Li₂⁵⁺ along a magnetic field of 4.7e9 T

Nuclei of charges 3 and 3 are fixed on the z axis at −0.1 and 0.1, at distances r₁ and r₂ from the electron. In atomic units the nonrelativistic electron has H = ½(p + A)² − 10000 − 3/r₁ − 3/r₂, with A = 10000(−y, x, 0), so B = 20000, and the lowest Landau level is at 0. In the 3D continuum, enclose E, the lowest level with L_z = −1.

Bounds, including those on constants and percentages, are rounded outwards (lower ones down, upper ones up), as are the least and greatest depths. Gaps and percentages come from the printed numbers.

A share 0.021 of p²/2 holds the united charge's level n = 2 at −4.5/0.021, and lowers the Landau level by 20000(1 − √0.979) ≈ 211, so E ≥ −426.

The Landau level n costs 20000n. Let Vₙ(z) be the attraction's element between levels 0 and n. A unit charge at the origin has V₀ = 100·[(1 − 2ζ²)g + 2ζ]/2, with ζ = 100·|z| and g = √π exp(ζ²) erfc ζ. That peaks at ½√(10000π) ≤ 88.7, where (Vₙ/V₀)² = 1/8, 3/64 and 25/1024 for n = 1, 2, 3, and falls as 1/|z| − 0.0001/|z|³. On n ≥ 1, a computed matrix norm gives 1/r ≤ 0.73n√B, so the attraction uses at most 6·0.73/√20000 ≤ 0.031 of those levels' cost. Completing the square on them puts E between the lowest levels of the 1D wells V₀ (of all the nuclei) and
  W = V₀ + Y/0.969,  Y = Σ Vₙχₙ over all n ≥ 1.
Freezing z gives χₙ = Vₙ/(20000n), and Schur's test allows the smoothed χₙ = (20000n + ½p_z²)⁻¹Vₙ. The table's Y is summed from unrounded Vₙ.
z | axial attraction | V₀ | V₁ | V₂ | frozen Y | smoothed Y
0 | 60.0 | 59.4 | 0.406 | 0.0071 | 8.2e-6 | 8.5e-6
0.1 | ∞ | 281 | 94.0 | 58 | 0.59 | 0.43
0.1025 | 1210 | 269 | 83.0 | 47 | 0.43 | 0.35
0.105 | 615 | 246 | 65.1 | 33 | 0.25 | 0.23
0.11 | 314 | 201 | 36.9 | 14 | 0.074 | 0.082
0.12 | 164 | 138 | 12.7 | 2.7 | 0.0082 | 0.011
0.15 | 72.0 | 69.8 | 1.45 | 0.088 | 1.1e-4 | 1.2e-4
0.3 | 22.5 | 22.5 | 0.0295 | 1.2e-4 | 4.4e-8 | 4.4e-8

The nodes of u″ = −q²u, q² = 2(depth + ε), count the levels below ε. Take ε = −114.5 with the frozen W's greatest depth in each step, and ε = −76.5 with V₀'s least. Start from u′(0) = 0, by symmetry, and carry q and u′/u unrounded.
z | greatest | q | final u′/u | least | q | final u′/u
0 to 0.05 | 77.8 | 8.57i | 3.46 | 59.4 | 5.85i | 1.66
0.05 to 0.07 | 109 | 3.32i | 3.44 | 77.5 | 1.41 | 1.57
0.07 to 0.08 | 142 | 7.42 | 2.80 | 108 | 7.94 | 0.925
0.08 to 0.089 | 195 | 12.7 | 1.31 | 141 | 11.4 | −0.238
0.089 to 0.096 | 257 | 16.9 | −0.691 | 193 | 15.3 | −1.88
0.096 to 0.105 | 282 | 18.3 | −3.76 | 246 | 18.4 | −5.04
0.105 to 0.112 | 247 | 16.3 | −5.77 | 184 | 14.7 | −6.80
0.112 to 0.123 | 186 | 12.0 | −7.86 | 125 | 9.85 | −8.50
0.123 to 0.14 | 127 | 5.00 | −9.56 | 83.3 | 3.69 | −10.2
0.14 to 0.17 | 83.6 | 7.86i | −10.8 | 53 | 6.86i | −12.6
Beyond 0.17 the depths 53.2 and 0 add a node if u′/u < −11.1 and −12.4. With 0 and 1 nodes in z > 0, −114.5 ≤ E ≤ −76.5.

With fine steps, and χ₁ to χ_N smoothed and used in the trial f(z)(|0⟩ + Σχₙ|n⟩):
N | lower | upper | gap/binding | seconds
0 | −94.778 | −94.725 | 0.056% | 0.6
1 | −94.773 | −94.757 | 0.017% | 0.6
3 | −94.7721 | −94.7633 | 0.0093% | 0.6
10 | −94.7719 | −94.7644 | 0.0079% | 0.6
40 | −94.7719 | −94.7645 | 0.0078% | 0.6
Relative gaps use the electron's binding energy at the best upper bound, 94.7645, or about 2580 eV. The adiabatic approximation, which keeps V₀ alone, has its level between −94.7315 and −94.7259. So the fine steps account for a gap of at most 0.0060%, and that approximation misses between 0.034% and 0.049% of the binding. The binding energy is overstated 4.5 times by the shared kinetic energy.

The adiabatic state has ⟨V₀⟩ ≈ 112 and √⟨z²⟩ ≈ 0.110 (uncertified), and rms distance from the axis √(4/20000) ≈ 0.0141.

At spacing R the nuclei repel with 9/R:
R | E from | to | total from | to
0.05 | −148.511 | −148.498 | 31.489 | 31.502
0.1 | −123.748 | −123.738 | −33.748 | −33.738
0.15 | −106.446 | −106.437 | −46.446 | −46.437
0.2 | −94.772 | −94.764 | −49.772 | −49.764
0.3 | −81.313 | −81.305 | −51.313 | −51.305
0.4 | −74.841 | −74.834 | −52.341 | −52.334
0.8 | −68.373 | −68.366 | −57.123 | −57.116
These points don't bracket a minimum. A lone Li²⁺ with L_z = −1 has its lowest level between −64.543 and −64.536, below every total here.